Weighted clusters for the mixed-spin (1/2, 1) Heisenberg model on the pendant-spin octahedral lattice, J = (0.3, 1)

Spins 1/2 (A sites) and 1 (B sites) sit on the infinite octahedral lattice with one extra site hanging from every site. Its 3D cell has six sites (A1 to A3, B1 to B3), and A2(−1,0,0) is A2 shifted by (−1,0,0) cells. Each cell's 15 bonds form two symmetry classes:
class 1, J₁ = 0.3: A1–A2, A1–A2(−1,0,0), A1–A2(0,0,1), A1–A2(−1,0,1), A1–A3, A1–A3(−1,0,0), A1–A3(0,1,0), A1–A3(−1,1,0), A2–A3, A2–A3(0,1,0), A2–A3(0,0,−1), A2–A3(0,1,−1) (making a connected net)
class 2, J₂ = 1: A1–B1, A2–B2, A3–B3 (to the pendant sites, making dimers)
H = Σ J Sᵢ·Sⱼ counts each bond once, with ħ = 1. Bound the ground-state energy per site, e.

Bounds are rounded outwards (lower ones down, upper ones up). Gaps and percentages come from the printed numbers.

Let c₁, c₂ be the means of ⟨S·S⟩ over each class. Then e = 0.6 c₁ + 0.5 c₂. Adding angular momenta shows c₁ + c₂ ≥ −5/4 on a two-arm star (A1, A2, B1) and 2c₁ + c₂ ≥ −3/2 on a three-arm star (A1, A2, A3, B1). Multiplying by 0.4 and 0.1 and summing gives e ≥ −0.6500.

Any state bounds e from above. These repeat a unit along the given cell vectors, perhaps with commuting or disjoint gates on top, so that interval arithmetic can evaluate them on the infinite lattice.
optimized unit | repeated by | e ≤
six unentangled spins | (1,0,0) (0,1,0) (0,0,1) | −0.325 + 10⁻⁶
six spins with 15 commuting gates exp(−iθSᶻSᶻ), one a bond, in local axes | (1,0,0) (0,1,0) (0,0,1) | −0.5043
one 12-site cluster | (1,1,0) (1,0,1) (0,1,1) | −0.5180
one 12-site cluster joined by one 4-site and one 3-site gate | (1,1,0) (1,0,1) (0,1,1) | −0.5192

For Anderson's cluster bound, spread one cell's total couplings, 3.6 for c₁ and 3 for c₂, over the matching terms in a cluster, to make an operator W. Averaged over its symmetry copies, ⟨W⟩ = 6e in the ground state, so e ≥ λ/6 for its lowest eigenvalue λ. The weights can be tuned, and other terms added with weights that cancel over equivalent places, since neither changes that average. These are six of 45 clusters tried with tuned weights, each the best trade-off of bound and simplicity in its size range, except VI, picked as a weaker contrast:
I, a class-2 bond with three of its eight neighbours: A1, B1, A2(−1,0,0), A3(−1,0,0), A3(−1,1,0)
II, a class-1 bond with four of its 14 neighbours: A1, A2, A3, A3(0,1,0), B1, B2
III, a class-1 triangle with six of its 18 neighbours: A1, A2, A3, A1(1,0,0), A2(0,0,1), A3(0,1,0), B1, B2, B3
IV, a class-1 square with six of its 22 neighbours: A1, A2, A1(1,0,0), A2(0,0,1), A3, A3(0,1,0), B1, B2, B1(1,0,0), B2(0,0,1)
V, a class-1 square with six of its 22 neighbours and two further sites: A1, A2, A1(1,0,0), A2(0,0,1), A3, A3(0,1,0), B3, B3(0,1,0), B1, B2, B1(1,0,0), B2(0,0,1)
VI, A1 with its nine neighbours and two further sites: A1, B1, A2, A3, A2(−1,0,0), A2(0,0,1), A3(−1,0,0), A3(0,1,0), A2(−1,0,1), A3(−1,1,0), A1(1,0,0), A1(−1,0,0)

The table has certified lower bounds on e, with the number of free weights in brackets. The gap is from a row's best bound to the best trial state's energy, relative to that energy's magnitude, 0.5192.
cluster | sites | bonds by class | equal weights | tuned weights | added pair terms | added four-site terms | gap | seconds
I | 5 | 5+1 | −0.6345 | −0.5602 (2) | −0.5599 (3) | −0.5594 (4) | 7.7% | <0.1
II | 6 | 5+2 | −0.5717 | −0.5511 (1) | −0.5506 (2) | −0.5503 (3) | 6.0% | <0.1
III | 9 | 12+3 | −0.5651 | −0.5443 (2) | −0.5431 (3) | −0.5424 (34) | 4.5% | 0.3
IV | 10 | 12+4 | −0.5497 | −0.5427 (1) | −0.5400 (3) | −0.5384 (23) | 3.7% | 1
V | 12 | 12+6 | −0.5379 | none free | none free | not run | 3.6% | 0.7
VI | 12 | 24+1 | −0.6073 | −0.5497 (2) | −0.5448 (3) | −0.5420 (9) | 4.4% | 0.9
The 10 sites of IV beat the 12 of VI by 0.0036.

Number the sites of V from 1 to 12. Equal weights put 0.3 for c₁ on 1–2, 1–4, 1–5, 1–6, 2–3, 2–5, 2–6, 3–4, 3–5, 3–6, 4–5, 4–6; 0.5 for c₂ on 1–9, 2–10, 3–11, 4–12, 5–7, 6–8. For total Sᶻ = 0, 1, 2, 3, 4, W's lowest levels are −3.2270, −3.2023, −3.1561, −3.0873, −2.5890, and no other sector goes below the least of them. Interval Cholesky factorization proves W ≥ −3.2271, so e ≥ −0.5379.

So −0.5379 ≤ e ≤ −0.5192, which is 0.1942 to 0.2129 below the unentangled state's −0.325.
uncertified mean | optimum of cluster V | best trial state | difference × coefficient in e
c₁ | −0.0940 | −0.0491 | 0.0269
c₂ | −0.9628 | −0.9796 | −0.0084
The last column adds up to 0.0185, which differs from cluster V's gap of 0.0187 owing to rounding.

Retuning cluster IV, without added terms, at other values of J₁ gives these bounds, beside its uncertified means:
J₁ | e ≥ | c₁ | c₂
−0.3 | −0.5624 | 0.16 | −0.93
−0.1 | −0.5116 | 0.09 | −0.99
0.1 | −0.5096 | −0.06 | −0.99
0.5 | −0.5891 | −0.13 | −0.92
0.7 | −0.6447 | −0.15 | −0.87
1.1 | −0.7757 | −0.18 | −0.77
Used as a trial state at another J₁, the original ground state has energy e + (2c₁)(J₁ − 0.3), which can't be below that row's bound. Since e ≤ −0.5192, J₁ = 0.7 gives c₁ ≥ (−0.6447 + 0.5192)/0.8 ≥ −0.157 and J₁ = 0.1 gives c₁ ≤ (−0.5096 + 0.5192)/(−0.4) ≤ −0.024.